A donor in a parabolic wire

The confinement has ω_x = 0.4 and ω_y = 0.4. In effective atomic units and without spin, H = ½p² + 0.08x² + 0.08y² − 1/r. Enclose E, the lowest level with L_z = m = 1 and odd parity under z → −z, in the 3D continuum.

Bounds, including intermediate ones, are rounded outwards (lower ones down, upper ones up), and each ε up to which W ≥ 0 is proved is rounded down. Gaps and percentages come from the printed numbers.

Expanded, H = H₀ − 1/r with H₀ = ½p² + 0.08ρ², where ρ² = x² + y². Its transverse frequency is 0.4. Its spectrum in the sector starts at E₀ = 2·0.4 = 0.8.

Dropping the harmonic terms leaves the Coulomb level n = 3, so E ≥ −1/18. The tangent 0.08ρ² ≥ 0.3919 − 0.48/ρ² turns |m| = 1 into 0.2 and n into 2.2, so E ≥ 0.2885. Giving 0.165p² to the attraction puts its level n = 3 at −(1/18)/0.33. Then H₀ − 0.165p² starts at 0.8·√0.67 ≥ 0.6548. Together, E ≥ 0.4864. From above, the trial function r² e^(−λr) with nℓ = 3d has ⟨H⟩ = 0.5λ² − (1/3)λ + 0.64/λ², and λ = 1.2 gives E ≤ 0.7645.

To prove E ≥ ε, show that H − ε has no negative eigenvalue. For a share t of the kinetic energy, write H − ε = [t(p² + λ²)/2 − 1/r] + W. The bracket is diagonal in the Sturmians, which are Coulomb functions with the common exponent λ and ⟨1/r⟩ = 1. Its entries are tλn − 1, with n = radial nodes + ℓ + 1, so only the first few are negative. If W ≥ 0, then W ≥ WP(PWP)⁻¹PW for any projector P (Aronszajn), and with P on a few Sturmians that leaves a finite matrix. For one function φ, with w = ⟨s, Wφ⟩ on each Sturmian s, the determinant changes sign, so that one negative eigenvalue is lifted, if ⟨φ, Wφ⟩ + Σw²/(tλn − 1) < 0. Sturmians left out of a table have w = 0.

Take t = 0.21, λ = 1.3 and ε = 0.533. Then H₀ − 0.105p² starts at 0.8·√0.79 ≥ 0.71105. That is at least ε + tλ²/2 = 0.71045, so W ≥ 0. For the single Sturmian φ with nℓ = 3d,
  Wφ = [3.081/r − 1.378 + 0.08ρ²]φ.
The table has each operator's element between s and φ at λ = 1. By scaling, w is their sum with the weights −1.378/1.3 = −1.06 and 0.08/1.3³ ≈ 0.036413, plus 3.081 for s = φ.
s (nℓ) | overlap | ρ² | w | tλn − 1 | w²/(tλn − 1)
3d | 3 | 24 | 0.7749 | −0.181 | −3.318
4d | −√6/2 | −12√6 | 0.2279 | 0.092 | 0.5645
5d | 0 | 24√21/7 | 0.5721 | 0.365 | 0.8967
5g | 0 | −30√14/7 | −0.5839 | 0.365 | 0.9341
6d | 0 | −6√14/7 | −0.1168 | 0.638 | 0.02138
6g | 0 | 6√35/7 | 0.1846 | 0.638 | 0.05341
The last column and ⟨φ, Wφ⟩ = 0.7749 add up to −0.073 < 0. That lifts the bracket's only negative entry, so E ≥ 0.533.

Now P takes all Sturmians with n ≤ N. The upper bound is Rayleigh–Ritz's in the same shells, with its own λ, and both are checked in interval arithmetic.
N | functions | λ | t | lower | upper | gap/binding | seconds, given λ
3 | 1 | 1.3 | 0.21 | 0.533 | 0.77 | 1.2 | 0.01
4 | 2 | 1.7 | 0.14 | 0.532 | 0.73 | 1.0 | 0.01
5 | 4 | 1.4 | 0.165 | 0.566 | 0.646 | 0.41 | 0.01
7 | 9 | 1.4 | 0.15 | 0.585 | 0.618 | 0.17 | 0.02
9 | 16 | 1.4 | 0.146 | 0.5952 | 0.6096 | 0.074 | 0.01
12 | 30 | 1.4 | 0.14 | 0.6028 | 0.6066 | 0.020 | 0.01
16 | 56 | 2 | 0.081 | 0.60481 | 0.60538 | 0.0029 | 0.02
22 | 110 | 2 | 0.08 | 0.605185 | 0.6052169 | 1.6e-4 | 0.03
30 | 210 | 2 | 0.08 | 0.60520933 | 0.60521003 | 3.6e-6 | 0.07
42 | 420 | 2 | 0.08 | 0.6052099046 | 0.6052099083 | 1.9e-8 | 0.4
λ and t are only roughly tuned in each row, so a row can do worse than an earlier bound. The binding energy obeys 0.1947900917 ≤ E₀ − E ≤ 0.1947900954, and relative gaps use its lower end. The earlier lower bounds fall short of the best upper one by 339% (free atom), 163% (tangent), 61% (shared kinetic energy) and 37% (one-function projection). For a host like InP (mass 0.08, permittivity 12.5) the energy unit is 13.9 meV, so this level lies about 2.71 meV below E₀.

Keeping only the lowest angular momenta, at N = 22 and the same λ, with t searched afresh:
max ℓ | its weight in ψ at N = 42 (uncertified) | lower | upper
2 | 0.7138 | 0.532 | 0.72
4 | 0.2119 | 0.572 | 0.636
6 | 0.0550 | 0.591 | 0.616
8 | 0.0142 | 0.5996 | 0.6089
10 | 0.0037 | 0.6029 | 0.6065

At N = 22 and λ = 2, a small t leaves more Sturmians with tλn < 1, and a large t makes W ≥ 0 fail sooner:
t | 1/(tλ) | W ≥ 0 is proved up to ε = | lower
0.008 | 62.5 | 0.7807 | none found
0.02 | 25.0 | 0.7519 | none found
0.04 | 12.5 | 0.7038 | 0.60503
0.08 | 6.25 | 0.6073 | 0.605185
0.16 | 3.13 | 0.4132 | 0.413

The best Ritz function's moments (uncertified), with the first trial's in brackets, are ⟨1/r⟩ ≈ 0.286 (0.400), ⟨ρ²⟩ ≈ 4.68 (5.56) and ⟨z²⟩ ≈ 14.0 (4.17).

Other levels, bounded the same way:
sector | level | lower | upper | level − E ≥ | ≤
m = 0, even in z | 1 | −0.38232 | −0.38224 | −0.98753 | −0.98744
m = 0, odd in z | 1 | 0.15170 | 0.15171 | −0.45351 | −0.45349
m = 1, even in z | 1 | 0.38139 | 0.38143 | −0.22382 | −0.22377

The sector's lowest level of H + gρ² is concave in g, and its slope is the mean ⟨ρ²⟩. So the chords between lower bounds at ±g and E ≤ 0.6052099083 enclose that mean.
g | lower at g | lower at −g | mean ≥ | ≤
0.02 | 0.6937963281 | 0.5054110507 | 4.42 | 4.99
0.002 | 0.6145067140 | 0.5958030314 | 4.648 | 4.704
0.0002 | 0.6061444728 | 0.6042742359 | 4.6728 | 4.6784